Ground-state conditions on ⟨Z⟩ for the spin-1/2 XY model in a field on the triangle-decorated CdSO₄ net, J = (1, 1, 1, 1), h = 2.5

Spins 1/2 with Pauli matrices X, Y, Z sit on the infinite CdSO₄ net with an extra site joined to both ends of every bond. Its 3D cell has six sites (A1, A2, B1, B2, C1, C2), and A1(1,0,0) is A1 shifted by (1,0,0) cells. Each cell's twelve bonds form four symmetry classes:
class 1, J₁ = 1: A1–A1(1,0,0), A2–A2(0,1,0) (original bonds, making chains)
class 2, J₂ = 1: A1–B1, A1–B1(−1,0,0), A2–B2, A2–B2(0,1,0) (making chains)
class 3, J₃ = 1: A1–A2, A1–A2(0,0,−1) (original bonds, making chains)
class 4, J₄ = 1: A1–C1, A1–C2, A2–C1, A2–C2(0,0,1) (making chains)
H = Σ J (XᵢXⱼ + YᵢYⱼ) − h Σ Zᵢ counts each bond once, with h = 2.5. Bound m(C), the mean of ⟨Z⟩ over the C sites, from both sides, for every periodic state that has the least energy per site, e.

Bounds and ranges are rounded outwards (lower ends down, upper ends up), and a tiny safety margin can shift even round values. Widths and percentages come from the printed numbers.

Let t₁, t₂, t₃, t₄ be the means of ⟨XX + YY⟩ over each class and m(A), m(B), m(C) those of ⟨Z⟩ over each letter's sites. Then e = (1/3)t₁ + (2/3)t₂ + (1/3)t₃ + (2/3)t₄ − (5/6)m(A) − (5/6)m(B) − (5/6)m(C). Averaged over spin rotations about z, a bond has ⟨XX⟩ = ⟨YY⟩ = t/2. A ground state is stationary, ⟨[H, O]⟩ = 0 for any local O. It is also stable, ⟨P†[H, P]⟩ ≥ 0, as no local operator P can lower its energy (Bratteli–Kishimoto–Robinson). Both conditions are linear in the state, so they survive averaging over symmetries.

Call C1 site 0 and its neighbours A1, A2 sites 1 to 2. Then
  [H, X₀]/2i = −2.5 Y₀ − Z₀Y₁ − Z₀Y₂
  [H, Y₀]/2i = 2.5 X₀ + Z₀X₁ + Z₀X₂
For P = aX₀ + ibY₀, stability reads a²(2.5 m(C) − t₄) + 2ab(−2.5) + b²(2.5 m(C) − t₄) ≥ 0 for all real a and b. In particular a = ±b gives 5m(C) − 2t₄ − 5 ≥ 0 and 5m(C) − 2t₄ + 5 ≥ 0.
Stationarity of Y₀X₁, with equivalent strings merged and A1(1,0,0) as site 3, B1 as site 5, A2(0,0,−1) as site 7 and C2 as site 8, is
  m(C) − m(A) − ⟨Y₀Z₁Y₂⟩ − 2⟨Y₀Z₁Y₃⟩ − 2⟨Y₀Z₁Y₅⟩ − ⟨Y₀Z₁Y₇⟩ − ⟨Y₀Z₁Y₈⟩ + ⟨Z₀X₁X₂⟩ = 0.

Any state bounds e from above. These repeat a unit along the given cell vectors, perhaps with commuting or disjoint gates on top, so that interval arithmetic can evaluate them on the infinite lattice.
optimized unit | repeated by | e ≤
twelve unentangled spins | (1,1,0) (1,−1,0) (0,0,1) | −2.5937
twelve spins with 24 commuting gates exp(−iθSᶻSᶻ), one a bond, in local axes | (1,1,0) (1,−1,0) (0,0,1) | −2.6260
two 12-site clusters | (2,−2,0) (1,1,0) (0,0,1) | −2.6133
two 12-site clusters joined by five 4-site and one 3-site gate | (2,−2,0) (1,1,0) (0,0,1) | −2.6301

The matrix ⟨P†Q⟩ over any list of operators is positive semidefinite in every state. A ground state averaged over symmetries keeps its energy, so entries can be equated under translations and 16 point operations, and many vanish or coincide by spin symmetries and time reversal. Optimizing over the remaining entries, or moments, is a semidefinite program, whose dual certificate is verified in interval arithmetic. Lists are centred on A1, B1 and C1, with 1 included, and reach is the sum of an operator's sites' distances from the centre, in bonds. This positivity uses X, Y, Z to reach 2 (99+45+45); H's own bond strings to reach 4 (96+42+42); other Pauli strings on bonds to reach 2 (84+21+21). Stability uses X, Y, Z to reach 1 (27+9+9); bond strings to reach 1 (72+18+18). The equations come from those short products O of two listed operators whose commutator needs no new moment. Each row minimizes and maximizes m(C), and also e where no trial energy is assumed.
row | constraints | moments | equations | m(C) | width, of the possible 2 | e | seconds for m(C)
1 | positivity, and e at most the unentangled state's | 1062 | 0 | 0.789 to 1.000 | 11% | ≥ −2.6900 | 3
2 | positivity, and e at most the best trial state's | 1062 | 0 | 0.854 to 1.000 | 7.3% | ≥ −2.6900 | 2
3 | positivity and stationarity, with no trial state | 1062 | 12 | −1.000 to 1.000 | 100% | −2.6863 to 3.1231 | 2
4 | row 3, and stability for P on one site | 1062 | 12 | 0.797 to 1.000 | 10% | −2.6863 to −2.4999 | 3
5 | row 3, and stability for sums of one-site operators | 1062 | 12 | 0.804 to 1.000 | 9.8% | −2.6863 to −2.4999 | 3
6 | row 5, with bond strings in those sums | 1291 | 34 | 0.824 to 1.000 | 8.8% | −2.6860 to −2.4999 | 6
7 | row 6 without stationarity | 1291 | 0 | 0.822 to 1.000 | 8.9% | −2.6887 to −2.4999 | 5
8 | row 6, and e at most the best trial state's | 1291 | 34 | 0.913 to 1.000 | 4.4% | ≥ −2.6860 | 6
9 | row 8 with longer lists | 3447 | 203 | 0.924 to 1.000 | 3.8% | ≥ −2.6724 | 59

Row 9 takes other Pauli strings on bonds to reach 3 (252+105+105) for positivity and X, Y, Z to reach 2 (99+45+45) for stability. The trial energy alone (row 2) leaves a window of 0.146, stability and stationarity alone (row 6) leave 0.176, and together (row 8) they leave 0.087. With no wavefunction at all, the conditions prove e ≤ −2.4999, which is weaker than even the unentangled state.

The rows' certificates aren't printed. Row 9 gives the best lower bound on e, and a trial state the best upper one. So −2.6724 ≤ e ≤ −2.6301, which is 0.0364 to 0.0787 below the unentangled state's −2.5937.
The result is 0.924 ≤ m(C) ≤ 1.000, from row 9. The unentangled state has 1.000, and the best trial state has 0.988. Row 8 also bounds other symmetry-averaged means:
mean | proved range
t₁ | −1.180 to −0.471
t₂ | −0.229 to 0.001
t₃ | −1.180 to −0.471
XX on A1–B2 (2 steps apart) | −0.047 to 0.129
XX on A1–C1(1,0,0) (2 steps apart) | −0.047 to 0.129
XX on A1–A1(0,1,0) (3 steps apart) | −0.757 to 0.391

At other fields, row 6 needs no trial state to give:
h | m(C) | e | width of e's range, relative to its lower end
1 | 0.009 to 0.999 | −1.6182 to −1.2115 | 25%
1.5 | 0.321 to 1.000 | −1.9373 to −1.5711 | 19%
2 | 0.605 to 1.000 | −2.2957 to −2.0063 | 13%
3 | 0.933 to 1.000 | −3.0997 to −2.9999 | 3.2%
3.5 | 0.982 to 1.000 | −3.5418 to −3.4999 | 1.2%
4.5 | 0.999 to 1.000 | −4.5001 to −4.4999 | 0.0044%